A ground-state bootstrap for the bond-alternating XXZ chain

Each cell n ∈ ℤ has two spins ½, with Pauli matrices (Xₙ, Yₙ, Zₙ) and (X′ₙ, Y′ₙ, Z′ₙ), and

H = Σₙ [XₙX′ₙ + YₙY′ₙ + ZₙZ′ₙ + X′ₙXₙ₊₁ + Y′ₙYₙ₊₁ + 2 Z′ₙZₙ₊₁].

Without a trial state, bound ⟨ZₙZ′ₙ⟩ and the energy per cell, e, in every translation-invariant ground state.

Bounds are rounded outwards (lower ones down, upper ones up). Widths and percentages come from the printed bounds.

A ground state is stationary and no local operator A can lower its energy, so ⟨[H, A]⟩ = 0 and ⟨A†[H, A]⟩ ≥ 0. For example,

[H, Xₙ] = 2i(−Y′ₙ₋₁Zₙ + 2Z′ₙ₋₁Yₙ + YₙZ′ₙ − ZₙY′ₙ),
[H, Zₙ] = 2i(−X′ₙ₋₁Yₙ + Y′ₙ₋₁Xₙ + XₙY′ₙ − YₙX′ₙ),
[H, X′ₙ] = 2i(−YₙZ′ₙ + ZₙY′ₙ + 2Y′ₙZₙ₊₁ − Z′ₙYₙ₊₁),
[H, Z′ₙ] = 2i(−XₙY′ₙ + YₙX′ₙ + X′ₙYₙ₊₁ − Y′ₙXₙ₊₁).

A semidefinite program over locally translation-invariant density matrices on four spins (ordered 1, 1′, 2, …) gives only ⟨ZₙZ′ₙ⟩ ≤ 1. Each line adds one equation, or the real part of one inequality, rescaled and with its strings translated to the origin. It was picked for its gain and brevity, from up to 12 violated ones tried at that step. Its value at the previous optimum and the program's new bound follow.
- A = Z₂ − 3iY′₁X₂: ⟨5X₁X′₁ + 5Y₁Y′₁ + 9Z₁Z′₁ + 5X′₁X₂ + 5Y′₁Y₂ − 3Z′₁Z₂ + 3Y′₁Y′₂⟩ ≤ −3 (was 9.00), and now ⟨ZₙZ′ₙ⟩ ≤ 0.533.
- A = 2X′₁X₂ − Y′₁Y₂ + Z′₁Z₂: ⟨2X₁X′₁ + 5Y₁Y′₁ + 5Z₁Z′₁ + X₁X₂ − 2Y₁Y₂ + 2Z₁Z₂ + X′₁X′₂ − 2Y′₁Y′₂ + 2Z′₁Z′₂⟩ ≤ 0 (was 8.79), and now ⟨ZₙZ′ₙ⟩ ≤ 0.443.
- A = X′₁X₂ + 2Y′₁Y₂ − Z′₁Z₂: ⟨5X₁X′₁ + 2Y₁Y′₁ + 5Z₁Z′₁ + 2X₁X₂ + Y₁Y₂ − 2Z₁Z₂ + 2X′₁X′₂ + Y′₁Y′₂ − 2Z′₁Z′₂⟩ ≤ 0 (was 4.30), and now ⟨ZₙZ′ₙ⟩ ≤ 0.388.
- A = 2Y₂ − iX′₁Z₂ + iZ′₁X₂: ⟨3X₁X′₁ + 2Y₁Y′₁ + 3Z₁Z′₁ + 5X′₁X₂ − 6Y′₁Y₂ + 7Z′₁Z₂ − Y₁Y₂ + 2X′₁X′₂ − Y′₁Y′₂ + 2Z′₁Z′₂⟩ ≤ −6 (was 3.27), and now ⟨ZₙZ′ₙ⟩ ≤ 0.260.

Starting afresh from e ≤ 3.001:
- A = X₂ − iZ′₁Y₂: ⟨X₁X′₁ + Y₁Y′₁ + Z₁Z′₁ − X′₁X₂ + Y′₁Y₂ + 2Z′₁Z₂ + Z′₁Z′₂⟩ ≤ −2 (was 4.00), and now e ≤ 0.237.
- A = Y₁Y′₁ + 2Z₁Z′₁: ⟨5X′₁X₂ + 4Y′₁Y₂ + 2Z′₁Z₂ − 2X₁X₂ − 2X′₁X′₂⟩ ≤ 0 (was 7.00), and now e ≤ −0.434.
- A = 2Z′₁ − iX′₁Y₂ + iY′₁X₂: ⟨3X₁X′₁ + 3Y₁Y′₁ + 2Z₁Z′₁ + 4X′₁X₂ + 4Y′₁Y₂ − 4Z′₁Z₂ + 2X₁X₂ + 2Y₁Y₂ − Z₁Z₂ − Z′₁Z′₂⟩ ≤ −4 (was 5.64), and now e ≤ −0.470.
The short conditions tried left ⟨ZₙZ′ₙ⟩ ≥ −1 almost or wholly unchanged.

The state may be averaged over complex conjugation and over the Pauli strings that commute with H, which settles many equations. With the remaining ones that fit the window (for single strings A within it), and the inequalities of all A on k adjacent spins, the bounds are as follows. Widths are those of e, relative to the estimate |e| ≈ 4.36915 from the trial state below.

spins | k | equations | ⟨ZₙZ′ₙ⟩ | e | width / |e| | time
3 | 1 | 0 | −1 to 1 | −4.759 to 0.001 | 109% | 0.06 s
4 | 2 | 0 | −1 to 0.019 | −4.759 to −2.825 | 44% | 0.09 s
5 | 3 | 12 | −0.899 to −0.146 | −4.491 to −3.540 | 22% | 0.4 s
6 | 4 | 36 | −0.605 to −0.196 | −4.491 to −4.218 | 6.2% | 13 s

A matrix-product state of bond dimension 32 has ⟨ZₙZ′ₙ⟩ = −0.3468 and proves e ≤ −4.36915. On six spins:

conditions | ⟨ZₙZ′ₙ⟩
equations only | −0.975 to 1
equations, k = 1 | −0.954 to 0.812
equations, k = 2 | −0.889 to −0.102
equations, k = 3 | −0.840 to −0.152
equations, k = 4 | −0.605 to −0.196
e ≤ −4.36915 only | −0.772 to −0.177
equations, k = 4, e ≤ −4.36915 | −0.560 to −0.289

The interval from commutators, of width 0.409, is 1.5 times narrower than the one from the trial energy, of width 0.595. On six spins positivity alone gives e ≥ −4.491, and commutators add nothing to these digits. Without a trial state, the best bounds are −0.605 ≤ ⟨ZₙZ′ₙ⟩ ≤ −0.196 and −4.491 ≤ e ≤ −4.218. They come from the first table's row for six spins. The programs' certificates are not printed.